Particular solutions in a notched octagon

The vertices are A(1, 0), B(3, 0), C(8, 2), D(5, 4), E(1, 4), F(1, 3), G(0, 2) and H(0, 1), anticlockwise. Enclose the lowest eigenvalues of the continuum −∇² with hard walls.

Bounds are rounded outwards (lower ones down, upper ones up), and the relative error ε is rounded up.

In polar coordinates about a corner, with θ = 0 on the next side and continuous across the polygon, write [ν] = J_ν(1.01r) sin νθ. If ν is a multiple of 180°/angle, this vanishes on both adjacent sides. The sum u of the terms below solves −∇²u = 1.01²u exactly, and is fitted to be small on the walls. Every fit starts from an accurate finite-element estimate of the level.

corner | angle | terms | r, θ at (3, 2) | value there
A | 135° | 0.4[4/3] + 0.95[8/3] | 2.828, 45.0° | 0.45886
B | 158.20° | 0.61[1.138] + 2.29[2.276] − 3.19[3.413] | 2.000, 68.2° | 0.80853
C | 55.49° | −1[3.244] | 5.000, 33.7° | −0.36859
D | 146.31° | 1.11[1.230] + 2.58[2.461] + 0.34[3.691] | 2.828, 45.0° | 1.39788
E | 90° | −4.89[2] | 2.828, 45.0° | −2.35283
F | 225° | 0.87[4/5] + 0.41[8/5] − 2.62[12/5] + 2.88[16/5] | 2.236, 108.4° | 1.16410
G | 135° | 0.18[4/3] + 2.06[8/3] | 3.000, 90.0° | −0.61643
H | 135° | 0.93[4/3] + 1.88[8/3] | 3.162, 63.4° | 0.50990

side | u at its midpoint, corner by corner | proved bound on its size along the side
AB | −0.016 + 0.096 − 0.738 − 0.598 + 0.710 + 0.551 = 0.005 | 0.021
BC | 0.177 − 0.618 + 0.478 + 0.158 − 0.170 − 0.048 = −0.023 | 0.029
CD | −0.1698 − 0.8350 + 0.2740 + 0.6565 + 0.3489 − 0.2713 = 0.0033 | 0.011
DE | 0.0351 + 1.3651 − 0.2051 − 0.0669 − 0.4496 − 0.6934 = −0.0148 | 0.016
EF | −0.2638 − 0.1113 + 0.1392 + 0.3908 + 0.1355 − 0.3008 = −0.0104 | 0.011
FG | −0.1404 − 1.4093 + 0.2205 + 0.5608 + 0.7517 + 0.0180 = 0.0013 | 0.0097
GH | −0.0205 − 1.7892 + 0.2404 − 0.0276 + 1.5896 + 0.0208 = 0.0135 | 0.015
HA | −0.6340 + 0.1360 − 0.2293 + 0.6149 − 0.0870 + 0.2135 = 0.0141 | 0.016

On the disc of radius 1.85 about (3, 2), the angular mean of u is 1.001 J₀(1.01r), whose square integrates to 1.001²π×1.85²(J₀² + J₁²), with J₀ = 0.300 and J₁ = 0.582 at the rim. So ‖u‖ ≥ 2.14. Then ε = (wall maximum)√area/‖u‖ ≤ 0.029√22/2.14 ≤ 0.064, and Moler–Payne puts a level between 1.01²/(1 ± ε), in [0.95, 1.09]. It is λ₁, since finite elements prove λ₂ ≥ 1.90. Longer sums, with the wavenumber refitted, give:

terms | relative error ε | lower | upper | time
24 | 0.019 | 1.001 | 1.040 | 0.4 s
32 | 0.0019 | 1.0186 | 1.0226 | 0.5 s
40 | 0.00025 | 1.02038 | 1.02090 | 0.6 s
48 | 6.2×10⁻⁵ | 1.02057 | 1.02071 | 0.6 s

With one corner left out and all 40 terms placed at the others, ε is 0.12 without F (ν = 4/5), 0.029 without B (ν = 1.138), 0.029 without D (ν = 1.230), 0.012 without A (ν = 4/3), 0.0079 without G (ν = 4/3), 0.0073 without H (ν = 4/3), 0.00027 without C (ν = 3.244) and 0.00021 without E (ν = 2).

Higher levels are enclosed in the same way, and numbered by finite-element bounds on their neighbours.

level | the one before ≤ | the next ≥ | ε, 48 terms | enclosure
2 | 1.03 | 3.00 | 0.00012 | 1.91687 to 1.91734
3 | 1.92 | 3.22 | 0.00023 | 3.0423 to 3.0438
4 | 3.05 | 4.28 | 0.00026 | 3.2645 to 3.2663